Anticommutation bounds for Ising bonds with mixed axes in a field on a strip of 5 edge-sharing triangles

With Pauli matrices X, Y, Z on 7 sites, H is the sum of
XᵢXⱼ on i–j = 1–2, 1–3, 2–3, 3–5, 5–6, 5–7, 6–7
2ZᵢZⱼ on i–j = 2–4, 4–6
YᵢYⱼ on i–j = 3–4, 4–5
−2Zᵢ on every site
Bound its lowest eigenvalue E₀.

Bounds, including those on the stars' eigenvalues, are rounded outwards (lower ones down, upper ones up). Percentages come from the printed bounds.

The 18 terms alone give E₀ ≥ −9×1 − 9×2 = −27. If strings P anticommute in pairs, (Σ cP)² = Σ c². Split H into such groups, and add up their minima:
  X₁X₂ − 2Z₁ ≥ −√5
  X₁X₃ − 2Z₃ ≥ −√5
  X₂X₃ + 2Z₂Z₄ + Y₃Y₄ ≥ −√6
  X₃X₅ − 2Z₅ ≥ −√5
  X₅X₆ + 2Z₄Z₆ + Y₄Y₅ ≥ −√6
  X₅X₇ − 2Z₇ ≥ −√5
  X₆X₇ − 2Z₆ ≥ −√5
  −2Z₂ ≥ −2
  −2Z₄ ≥ −2
So E₀ ≥ −5×√5 − 2×√6 − 2×2 ≥ −20.080.

Halving some terms between two groups does better:
  X₁X₂ − 2Z₂ ≥ −√5
  X₁X₃ − 2Z₁ ≥ −√5
  X₂X₃ + 2Z₂Z₄ + 0.5Y₃Y₄ ≥ −√5.25
  X₃X₅ + 0.5Y₃Y₄ − 2Z₃ ≥ −√5.25
  X₅X₆ + 2Z₄Z₆ + 0.5Y₄Y₅ ≥ −√5.25
  X₅X₇ + 0.5Y₄Y₅ − 2Z₅ ≥ −√5.25
  0.5X₆X₇ − 2Z₆ ≥ −√4.25
  0.5X₆X₇ − 2Z₇ ≥ −√4.25
  −2Z₄ ≥ −2
So E₀ ≥ −2×√5 − 4×√5.25 − 2×√4.25 − 2 ≥ −19.761.

Or split H into stars, each with the field on a site and half of each of its bonds. Their lowest eigenvalues are at least −2.237 for {1,7}, −3.163 for {2,6}, −2.55 for {3,5} and −4.124 for {4}, so E₀ ≥ −20.024.

From above, take a stabilizer state with Z₁ = Z₂ = Z₃ = Z₅ = Z₆ = Z₇ = +1 and Z₂Z₄ = −1. Then Z₄Z₆ = Z₂Z₄·Z₂·Z₆ = −1 and Z₄ = Z₂Z₄·Z₂ = −1 (frustrated). The other 9 terms average 0, as each anticommutes with one of these (X₁X₂ with Z₁, X₁X₃ with Z₁, X₂X₃ with Z₂, X₃X₅ with Z₃, X₅X₆ with Z₅, X₅X₇ with Z₅, X₆X₇ with Z₆, Y₃Y₄ with Z₃, …). So E₀ ≤ −8×2 + 2 = −14.

Diagonalization certifies −14.87613 ≤ E₀ ≤ −14.87612. Relative to that upper bound, the groups are 33% off, the stars 35% and the stabilizer state 5.9%. A moment bound minimizes ⟨H⟩ requiring only ⟨O†O⟩ ≥ 0, for O in the span of 1 and:
  the 21 single Paulis (40 moments after symmetry): E₀ ≥ −15.534, 4.4% off
  the 18 terms, knowing only which anticommute (Lovász): E₀ ≥ −19.649, 32% off
  the terms, with their true products (68 moments): E₀ ≥ −15.194, 2.1% off
  + all strings on a site or bond (438 moments, 0.2 s): E₀ ≥ −14.87622, <0.001% off
  + products of touching terms (492 moments, 0.3 s): E₀ ≥ −14.87614, <0.001% off
  + products of any two terms (854 moments, 1 s): E₀ ≥ −14.87613, <0.001% off

Uncertified means of each type of term:
term | Lovász | last relaxation | a ground state
XX | −0.397 | −0.163 | −0.163
ZZ | −0.899 | −0.926 | −0.926
YY | −0.183 | −0.263 | −0.263
Z | 0.922 | 0.679 | 0.679